Enclosing the natural occupation numbers of quartet LiGe

LiGe has a bond of 2.40 Å, with z pointing from Li to Ge. Ĥ is the Coulomb Hamiltonian of 5 electrons (30 more are frozen) in 8 orbitals: 8σ² 9σ¹ 4π² of Hartree–Fock (ROHF) in cc-pVTZ, and the 4 virtual combinations closest to the ANO-RCC-MB space. Its rounded integrals define a finite-basis problem, not the continuum one. Energies are in mEh, with totals counted from E(ROHF) = −2082.837 Eh. The spin-averaged Fock levels are 8σ −513 (79% on Ge), 9σ −98 (89% on Ge), 4π −71 (86% on Ge), 10σ 12 (97% on Li), 5π 99 (86% on Li) and 11σ 213 (71% on Li). Percentages are uncertified weights of orbitals on atoms and, below, of vectors in excitations i → a of the ROHF determinant (only the largest are listed).

ψ is the lowest of 144 ⁴A₂ states (in C₂v), and n₁ ≥ … ≥ n₈ are the eigenvalues of its spin-summed one-electron density matrix. Given sharp floors L under its energy and β under the next level, bound them from the energies E and occupations of trial states φ: configuration interaction truncated by excitation rank. Bounds are rounded outwards. Widths are taken from the printed bounds; other table entries, intermediate steps and diagnostics use unrounded values.

As an exception, sums of occupations come from their rounded bounds. The margin (±) from Weyl's inequality is rounded up.

The second ⁴A₂ level (89% 9σ → 10σ), rounded down, is β = 95. A verified Cholesky factorization of Ĥ − β plus a rank-one term proves that only ψ lies below it (this step needs the whole matrix, and is not timed below). A converged Temple bound gives L ≈ −11.137. By Eckart, the angle between φ and ψ has sin²θ ≤ (E − L)/(β − L). Half of any orbital's occupation is a probability, sin²α, and no measurement separates two states by more than their angle, so α moves by at most θ. By min–max this holds for each n_k.

CISD lies 0.33789 above L, so θ ≤ arcsin √(0.33789/106.137) ≈ 0.05646. Its n₅ = 0.00934 has α = 0.0684, so ψ's lies between 2 sin²(0.0684 − θ) and 2 sin²(0.0684 + θ), in [0.0002, 0.0311]. Its n₁ = 1.9819 has α = 1.4754, so ψ's lies between 2 sin²(1.4754 − θ) and 2 sin²(1.4754 + θ), in [1.954, 1.997]. Weyl's inequality with the trace distance gives only n₅ = 0.0093 ± 0.113, which does not even prove it positive. The last column divides by the uncertified true n₅ = 0.0103.
φ | dimension | ms to find φ | E − L | θ ≤ | true θ (uncertified) | n₁ of φ | of ψ | n₅ of φ | of ψ | width/n₅
ROHF | 1 | <0.1 | 11.1 | 0.330 | 0.16 | 2 | [1.790, 2] | 0 | [0, 0.210] | 20
CIS | 14 | 0.2 | 10.0 | 0.313 | 0.15 | 1.9976 | [1.768, 2] | 0.0024 | [0, 0.231] | 22
CISD | 59 | 0.4 | 0.338 | 0.0565 | 0.021 | 1.9819 | [1.954, 1.997] | 0.0093 | [0.0002, 0.0311] | 3.0
CISDT | 116 | 0.9 | 0.00518 | 0.00699 | 0.0019 | 1.9808 | [1.9780, 1.9835] | 0.0103 | [0.0083, 0.0124] | 0.40
CISDTQ | 142 | 1 | 0.000216 | 0.00143 | 0.00032 | 1.9808 | [1.9802, 1.9814] | 0.0103 | [0.00987, 0.01069] | 0.080

With CISDTQ's θ ≤ 0.00143:
occupation | φ's natural orbital | in φ | α | in ψ
n₁ | 100% 8σ | 1.9808 | 1.4728 | [1.9802, 1.9814]
n₂ | 100% 9σ | 0.9979 | 0.7844 | [0.9950, 1.0008]
n₃, n₄ | 100% 4π | 0.9947 | 0.7827 | [0.9918, 0.9976]
n₅ | 67% 11σ | 0.0103 | 0.0717 | [0.00987, 0.01069]
n₆, n₇ | 100% 5π | 0.0100 | 0.0709 | [0.00963, 0.01045]
n₈ | 67% 10σ | 0.0015 | 0.0277 | [0.00137, 0.00170]

The weak occupations, from n₅ on, add up to [0.0305, 0.0333], while 5 less the others gives [0.022, 0.042]. Between 0.02 and 1.98, a common rule for choosing active orbitals, lie n₂ to n₄, and provably no others. Lowering L by 0.1 would widen n₅ to [0.003, 0.021], by 1 to [0, 0.057] and by 10 to [0, 0.261].

Varying Li–Ge, with new orbitals, CISDTQ gives:
Li–Ge | E − L | β − L | θ ≤ | n₁ of φ | of ψ | n₅ of φ | of ψ
2.10 Å | 0.000250 | 114 | 0.00149 | 1.9823 (8σ) | [1.9816, 1.9829] | 0.0096 (5π) | [0.00921, 0.01004]
2.40 Å | 0.000216 | 106 | 0.00143 | 1.9808 (8σ) | [1.9802, 1.9814] | 0.0103 (11σ) | [0.00987, 0.01069]
2.80 Å | 0.000161 | 89 | 0.00135 | 1.9795 (8σ) | [1.9789, 1.9801] | 0.0165 (11σ) | [0.01602, 0.01701]
3.20 Å | 0.000120 | 71 | 0.00131 | 1.9782 (8σ) | [1.9776, 1.9788] | 0.0247 (11σ) | [0.0241, 0.0253]
3.80 Å | 5.45×10⁻⁵ | 53 | 0.00102 | 1.9740 (8σ) | [1.97351, 1.97444] | 0.0374 (11σ) | [0.0368, 0.0380]